Gap of a frustration-free condensate with 4 modes

N bosons with annihilators a, b, c, d have the Hamiltonian H/N, where H = 2B₁†B₁ + B₂†B₂ + B₃†B₃ + 2B₄†B₄ + 2B₅†B₅ and
B₁ = 4a² − b²
B₂ = 2ab − b²
B₃ = 2ac − bc
B₄ = 2ac − bd
B₅ = c² − d²
Bound the least nonzero level Δ as N → ∞.

All bounds are rounded outwards (lower ones down, upper ones up). The percentage width comes from the printed bounds.

H is a sum of positive terms hᵢⱼ, one for each pair of particles. On monomials in the creation operators it acts by differentiation, and is an integer matrix. It conserves n(c) + n(d). Two particles: H = [[64,0,−16], [0,4,−4], [−16,−2,6]] on a²,ab,b²; H = [[12,−2,−4], [−2,1,0], [−4,0,2]] on ac,bc,bd; H = [[4,−4], [−4,4]] on c²,d²; and H = 0 on any other pair. So a pair term has norm at most 68.129.

Upper bounds. A condensate φ on which every B vanishes has zero energy. Move one boson to an eigenvector of the weighted sum of ∇B∇Bᵀ/|φ|². That state is an eigenstate of H/N up to an error of order 1/√N, so each nonzero eigenvalue x is at least Δ. A search for condensates with low x gave these examples. By amplitudes a:b:c:d,
1:2:0:0 has [[144,−72,0,0], [−72,36,0,0], [0,0,8,−8], [0,0,−8,8]]/5, x²(5x − 16)(x − 36) = 0, so Δ ≤ 16/5.
0:0:1:−1 has [[12,2,0,0], [2,3,0,0], [0,0,8,8], [0,0,8,8]]/2, x(x − 8)(2x² − 15x + 16) = 0, so Δ ≤ (15 − √97)/4 ≤ 1.28779.
6:12:1:1 has [[5196,−2598,48,−48], [−2598,1299,−24,24], [48,−24,296,−296], [−48,24,−296,296]]/182, x²(16562x² − 644917x + 1919640) = 0, so Δ ≤ 3.248.
1:2:1:1 has [[156,−78,8,−8], [−78,39,−4,4], [8,−4,16,−16], [−8,4,−16,16]]/7, x²(49x² − 1589x + 6080) = 0, so Δ ≤ 4.433.
1:2:2:2 has [[192,−96,16,−16], [−96,48,−8,8], [16,−8,40,−40], [−16,8,−40,40]]/13, x²(169x² − 4160x + 18560) = 0, so Δ ≤ 5.854.

Lower bounds. H² sums products of pair terms that coincide (≥ 0), share one particle (T) or are disjoint (R ≥ 0). If T + tR ≥ κH for n particles and some fixed t, averaging over the n-subsets of N particles gives T + tR(n − 3)/(N − 3) ≥ κH(N − 2)/(n − 2). For large N the left side is at most H², so Δ ≥ κ/(n − 2). For n = 3, κ is the least generalized eigenvalue away from the zero mode. On the classes of connected states on which H acts, leaving out repeated spectra:
a³,a²b,ab²,b³: H = [[192,0,−16,0], [0,72,−4,−48], [−48,−4,14,−12], [0,−16,−4,18]], T = [[24576,0,−2176,192], [0,1568,−176,−912], [−6528,−176,680,−72], [192,−304,−24,240]], 11κ³ − 1748κ² + 45296κ − 257920 = 0, κ = 8.093
a²c,a²d,abc,abd,b²c,b²d: H = [[88,0,−2,−4,−16,0], [0,64,0,0,0,−16], [−4,0,17,0,−8,−8], [−8,0,0,6,0,−4], [−16,0,−4,0,8,0], [0,−16,−4,−2,0,10]], T = [[3360,0,−152,−320,−400,32], [0,0,64,0,0,−64], [−304,128,168,24,−44,−104], [−640,0,24,32,128,−24], [−400,0,−22,64,42,16], [32,−64,−52,−12,16,56]], 172κ⁵ − 7187κ⁴ − 24216κ³ + 954408κ² − 1389728κ − 3962880 = 0, κ = −12.01
ac²,acd,ad²,bc²,bcd,bd²: H = [[28,0,−4,−4,−4,0], [0,12,0,0,−2,−8], [−4,0,4,0,0,0], [−4,0,0,6,0,−4], [−8,−2,0,0,3,0], [0,−4,0,−4,0,8]], T = [[488,8,−96,−84,−68,16], [16,16,0,32,−4,−48], [−96,0,0,16,16,0], [−84,16,16,26,8,−24], [−136,−4,32,16,20,0], [16,−24,0,−24,0,40]], 7κ⁵ − 121κ⁴ − 300κ³ + 3880κ² + 1420κ − 7808 = 0, κ = −5.621
c³,cd²: H = [[12,−4], [−12,4]], T = [[96,−32], [−96,32]], κ = 8
That proves nothing.
For n = 4, t = 1, κ is the least generalized eigenvalue away from the zero mode. On the classes of connected states on which H acts:
a⁴,a³b,a²b²,ab³,b⁴: H = [[384,0,−16,0,0], [0,204,−4,−48,0], [−96,−6,86,−12,−96], [0,−48,−8,30,−24], [0,0,−16,−6,36]], T + R = [[122880,0,−6400,192,1536], [0,30816,−864,−7824,1536], [−38400,−1296,5840,−504,−4704], [768,−7824,−336,2472,−576], [1536,384,−784,−144,1176]], κ = 21.69
the 8 states connected to a³c: κ = −7.886
the 9 states connected to a²c²: κ = −4.753
the 8 states connected to ac³: κ = −0.5134
c⁴,c²d²,d⁴: H = [[24,−4,0], [−24,8,−24], [0,−4,24]], T + R = [[480,−96,96], [−576,192,−576], [96,−96,480]], (κ − 16)(κ − 24) = 0, κ = 16
c³d,cd³: H = [[12,−12], [−12,12]], T + R = [[192,−192], [−192,192]], κ = 16
That proves nothing.

Lower bounds on Δ as n grows. Knabe's version uses only the n-particle gap ε and the pair term's norm, and the other columns are κ/(n − 2):
n | largest matrix | gap ε of H ≥ | Knabe (ε − 68.129)/(n − 2) | t = 0 | t = 1 | t = 100 | seconds
3 | 6 | 2.514 | none | fails (≈ −12) | fails (≈ −12) | fails (≈ −12) | 0.02
4 | 9 | 3.844 | none | fails (≈ −4.2) | fails (≈ −3.9) | fails (≈ −2.0) | 0.03
5 | 12 | 5.136 | none | fails (≈ −1.9) | fails (≈ −1.0) | 0.660 | 0.04
7 | 20 | 7.715 | none | 0.0235 | 1.12 | 1.28725 | 0.1
10 | 36 | 11.57 | none | 1.11 | 1.273 | 1.28749 | 0.1
15 | 72 | 18.01 | none | 1.272 | 1.2803 | 1.28761 | 0.3
25 | 182 | 30.89 | none | 1.2802 | 1.2839 | 1.28769 | 2

So 1.28769 ≤ Δ ≤ 1.28779, a width of 0.0078% of the upper bound. A worst state (uncertified) at n = 25, t = 100 has mean composition <1:4:48:48%, against 0:0:50:50% for the best condensate above.